Building Bazley's bound for ¹Ag, ³B₃u and ¹B₃u in He₂H₂⁴⁺ (square, R = 0.8 bohr)

Two electrons move in the continuum around fixed nuclei: He(1), H(1), He(2) and H(2) go round a square of side R, where R = 0.8. In atomic units Ĥ = h₁ + h₂ + 1/r₁₂, with h = −∇²/2 − 2/r_He(1) − 1/r_H(1) − 2/r_He(2) − 1/r_H(2). Energies omit the nuclear repulsion, 4·2/0.8 + 1/1.1314 + 4/1.1314 ≈ 14.419. The point group is D2h, with He(1) at (0.57, 0, 0), H(1) at (0, 0.57, 0), He(2) at (−0.57, 0, 0) and H(2) at (0, −0.57, 0). In each of the sectors ¹Ag (totally symmetric), ³B₃u (transforming like x) and ¹B₃u, the levels are E₀ ≤ E₁ ≤ …, with each multiplet counted once. Which configurations carry the lower bound on E₀?

Bounds are rounded outwards (lower ones down, upper ones up). Gaps and percentages come from the printed numbers.

The states of h below −0.93 are counted by the eigenvalues above 1 of its Birman–Schwinger kernel. Expanding that in 2024 Sturmians, with a bound on the rest, shows that eigenvalue number 30 is at most 0.955, so there are only 29: 7×ag + 5×b₃u + 5×b₂u + 5×b₁u + 2×b₁g + 2×b₂g + 2×b₃g + au. Gaussian orbitals |i⟩ approximate those, and 3×ag + b₁g + b₂g + b₃g + b₃u + b₁u + b₂u more, marked °, allow for correlation. Bounds on their residuals prove h ≥ Σ eᵢ|i⟩⟨i| − 0.93(1 − P), where P projects on all 38. These are the main ones used below, with their radius about the centre of charge, their mean inverse distance from each kind of centre (which shows where they sit) and their e:

orbital | √⟨r²⟩ | ⟨1/r_He(1)⟩ | ⟨1/r_H(1)⟩ | e
1ag | 0.716 | 1.66 | 1.46 | −6.931
1b₃u | 0.947 | 1.68 | 1.08 | −4.800
1b₂u | 1.10 | 1.00 | 1.35 | −3.873
2ag | 1.8 | 0.73 | 0.71 | −2.667
3ag | 1.6 | 0.88 | 0.84 | −2.287
2b₃u | 2.3 | 0.65 | 0.54 | −1.996
5ag | 3.4 | 0.41 | 0.40 | −1.395
6ag | 3.4 | 0.45 | 0.43 | −1.236
3b₃u | 3.1 | 0.40 | 0.39 | −1.156
5b₃u | 4.1 | 0.36 | 0.32 | −1.112
8ag° | 2.1 | 1.03 | 0.94 | −0.643
9ag° | 1.9 | 1.52 | 1.25 | −0.361
6b₃u° | 2.1 | 1.56 | 0.90 | −0.110

Without repulsion a configuration has its bare energy, the sum of its e. A state with an electron outside P is only known to lie above −6.931 − 0.93 = −7.861, a ceiling on every bound from these orbitals. Bazley's projection restores part of the repulsion: by Cauchy–Schwarz, 1/r₁₂ is at least the operator that is (Q r₁₂ Q)⁻¹ on a set Q of configurations and 0 elsewhere, so that replacement lowers every level. A bound is set either by an eigenvalue of the matrix inside Q or by something left outside. Q starts from the lowest configuration. Each later step adds the lowest one outside if that holds the bound down, and otherwise the one that gains most at that step. The first few give a certificate: with their bare energies D on a diagonal and a rounded matrix M ≥ Q r₁₂ Q, completing squares in D + M⁻¹ − x leaves as many negative ones as there are eigenvalues below x. That is done with the exact M⁻¹ and shown rounded, without terms under 0.0005, and rounding M and x can leave it a little below the table's row for the same configurations. The conclusions use each table's last row, and not these short certificates.

¹Ag has 10·11/2 (ag⊗ag) + 6·7/2 (b₃u⊗b₃u) + 6·7/2 (b₂u⊗b₂u) + 6·7/2 (b₁u⊗b₁u) + 3·4/2 (b₁g⊗b₁g) + 3·4/2 (b₂g⊗b₂g) + 3·4/2 (b₃g⊗b₃g) + 1·2/2 (au⊗au) = 137 configurations. From above, 128 correlated Gaussians give −12.5482, which leaves 1.3138 to recover from bare (1ag)².

added to Q | its bare energy | bound set by | E₀ ≥ | recovered
(1ag)² | −6.931 − 6.931 = −13.862 | Q's matrix | −12.782 | 82.2%
(1b₃u)² | −4.800 − 4.800 = −9.600 | Q's matrix | −12.748 | 84.8%
1ag 2ag | −6.931 − 2.667 = −9.598 | Q's matrix | −12.719 | 87.0%
1ag 8ag° | −6.931 − 0.643 = −7.574 | Q's matrix | −12.703 | 88.2%
1ag 5ag | −6.931 − 1.395 = −8.326 | Q's matrix | −12.683 | 89.7%
(1b₂u)² | −3.873 − 3.873 = −7.746 | Q's matrix | −12.674 | 90.4%
1b₃u 2b₃u | −4.800 − 1.996 = −6.796 | Q's matrix | −12.670 | 90.7%
all 137 |  | Q's matrix | −12.608 | 95.4%

For the first three, with x = −12.721:

rows of M | rows of M⁻¹, to four decimals | diagonal of D + M⁻¹ − x
0.927  −0.207  −0.236 | 1.1556  0.1842  0.1402 | 0.0146
−0.207  1.204  0.124 | 0.1842  0.8659  −0.0359 | 3.9869
−0.236  0.124  1.782 | 0.1402  −0.0359  0.5822 | 3.7052

The quadratic form is about 3.987(v₂ + 0.046v₁ − 0.009v₃)² + 3.705(v₃ + 0.038v₁)² + 0.0006v₁². Outside Q nothing is below 1ag 3ag at −9.218, so E₀ ≥ −12.721, against the table's −12.719.

³B₃u has 10·6 (ag⊗b₃u) + 6·3 (b₂u⊗b₁g) + 6·3 (b₁u⊗b₂g) + 3·1 (b₃g⊗au) = 99 configurations. From above, 128 correlated Gaussians give −10.8667, which leaves 0.8643 to recover from bare 1ag 1b₃u.

added to Q | its bare energy | bound set by | E₀ ≥ | recovered
1ag 1b₃u | −6.931 − 4.800 = −11.731 | Q's matrix | −10.958 | 89.4%
1b₃u 2ag | −4.800 − 2.667 = −7.467 | Q's matrix | −10.943 | 91.2%
1ag 2b₃u | −6.931 − 1.996 = −8.927 | Q's matrix | −10.936 | 92.0%
1b₃u 8ag° | −4.800 − 0.643 = −5.443 | Q's matrix | −10.929 | 92.8%
1b₃u 5ag | −4.800 − 1.395 = −6.195 | Q's matrix | −10.922 | 93.6%
1b₃u 3ag | −4.800 − 2.287 = −7.087 | Q's matrix | −10.916 | 94.3%
1ag 6b₃u° | −6.931 − 0.110 = −7.041 | Q's matrix | −10.911 | 94.9%
all 99 |  | Q's matrix | −10.881 | 98.3%

For the first three, with x = −10.937:

rows of M | rows of M⁻¹, to four decimals | diagonal of D + M⁻¹ − x
1.294  −0.232  0.198 | 0.7981  0.0885  −0.0617 | 0.0041
−0.232  1.943  −0.213 | 0.0885  0.5299  0.0423 | 3.9999
0.198  −0.213  2.254 | −0.0617  0.0423  0.4531 | 2.4631

The quadratic form is about 4.000(v₂ + 0.022v₁ + 0.011v₃)² + 2.463(v₃ − 0.025v₁)² + 0.0006v₁². Outside Q nothing is below 1ag 3b₃u at −8.087, so E₀ ≥ −10.937, against the table's −10.936.

¹B₃u has 10·6 (ag⊗b₃u) + 6·3 (b₂u⊗b₁g) + 6·3 (b₁u⊗b₂g) + 3·1 (b₃g⊗au) = 99 configurations. From above, 128 correlated Gaussians give −10.3265, which leaves 1.4045 to recover from bare 1ag 1b₃u.

added to Q | its bare energy | bound set by | E₀ ≥ | recovered
1ag 1b₃u | −6.931 − 4.800 = −11.731 | Q's matrix | −10.594 | 81.0%
1ag 2b₃u | −6.931 − 1.996 = −8.927 | Q's matrix | −10.566 | 82.9%
1ag 6b₃u° | −6.931 − 0.110 = −7.041 | Q's matrix | −10.543 | 84.6%
1ag 5b₃u | −6.931 − 1.112 = −8.043 | Q's matrix | −10.523 | 86.0%
1b₃u 3ag | −4.800 − 2.287 = −7.087 | Q's matrix | −10.507 | 87.1%
1b₃u 9ag° | −4.800 − 0.361 = −5.161 | Q's matrix | −10.494 | 88.1%
1b₃u 6ag | −4.800 − 1.236 = −6.036 | Q's matrix | −10.482 | 88.9%
all 99 |  | Q's matrix | −10.421 | 93.3%

For the first three, with x = −10.544:

rows of M | rows of M⁻¹, to four decimals | diagonal of D + M⁻¹ − x
0.880  −0.247  −0.152 | 1.2031  0.1533  0.1374 | 0.0161
−0.247  2.242  −0.339 | 0.1533  0.4794  0.1087 | 2.0964
−0.152  −0.339  1.709 | 0.1374  0.1087  0.6189 | 4.1219

The quadratic form is about 4.122(v₃ + 0.033v₁ + 0.026v₂)² + 2.093(v₂ + 0.072v₁)² + 0.0008v₁². Outside Q nothing is below 1ag 3b₃u at −8.087, so E₀ ≥ −10.544, against the table's −10.543.

Taking out of the full Q every configuration with an orbital of one symmetry lowers the bounds by:

orbitals | ¹Ag | ³B₃u | ¹B₃u
ag | 1.254 (to bare (1ag)²) | 0.850 (to bare 1ag 1b₃u) | 1.310 (to bare 1ag 1b₃u)
b₃u | 0.053 | 0.850 (to bare 1ag 1b₃u) | 1.310 (to bare 1ag 1b₃u)
b₂u | 0.027 | 0.006 | 0.017
b₁u | 0.018 | 0.004 | 0.016
b₁g | 0.002 | 0.006 | 0.017
b₂g | 0.002 | 0.004 | 0.016
b₃g | 0.001 | under 0.001 | under 0.001
au | under 0.001 | under 0.001 | under 0.001

The full bounds took 49 s. In the vector that attains each (uncertified), the slack comes from the projected repulsion and from replacing h by e. Those two parts reach from the unrounded bound up to that vector's own true energy, and so need not add up to the gap to the Gaussians' upper bound. That gap is also given relative to the ionization energy (the ion's ground energy, from a separate trial function, less this level's upper bound: −6.930 + 12.548 = 5.618 for ¹Ag, −6.930 + 10.866 = 3.936 for ³B₃u, −6.930 + 10.326 = 3.396 for ¹B₃u).

sector | leading weights | true − projected repulsion | ⟨h₁ + h₂⟩ − bare | gap
¹Ag | (1ag)² 0.989, (1b₃u)² 0.0038, 1ag 2ag 0.0037 | 1.2652 − 1.2018 = 0.0634 | 0.0038 | 0.0598 (1.1%)
³B₃u | 1ag 1b₃u 0.995, 1ag 2b₃u 0.0014, 1b₃u 2ag 0.00096 | 0.8444 − 0.8328 = 0.0116 | 0.0037 | 0.0143 (0.36%)
¹B₃u | 1ag 1b₃u 0.981, 1ag 2b₃u 0.010, 1ag 6b₃u° 0.0024 | 1.3420 − 1.2409 = 0.1011 | 0.0096 | 0.0945 (2.8%)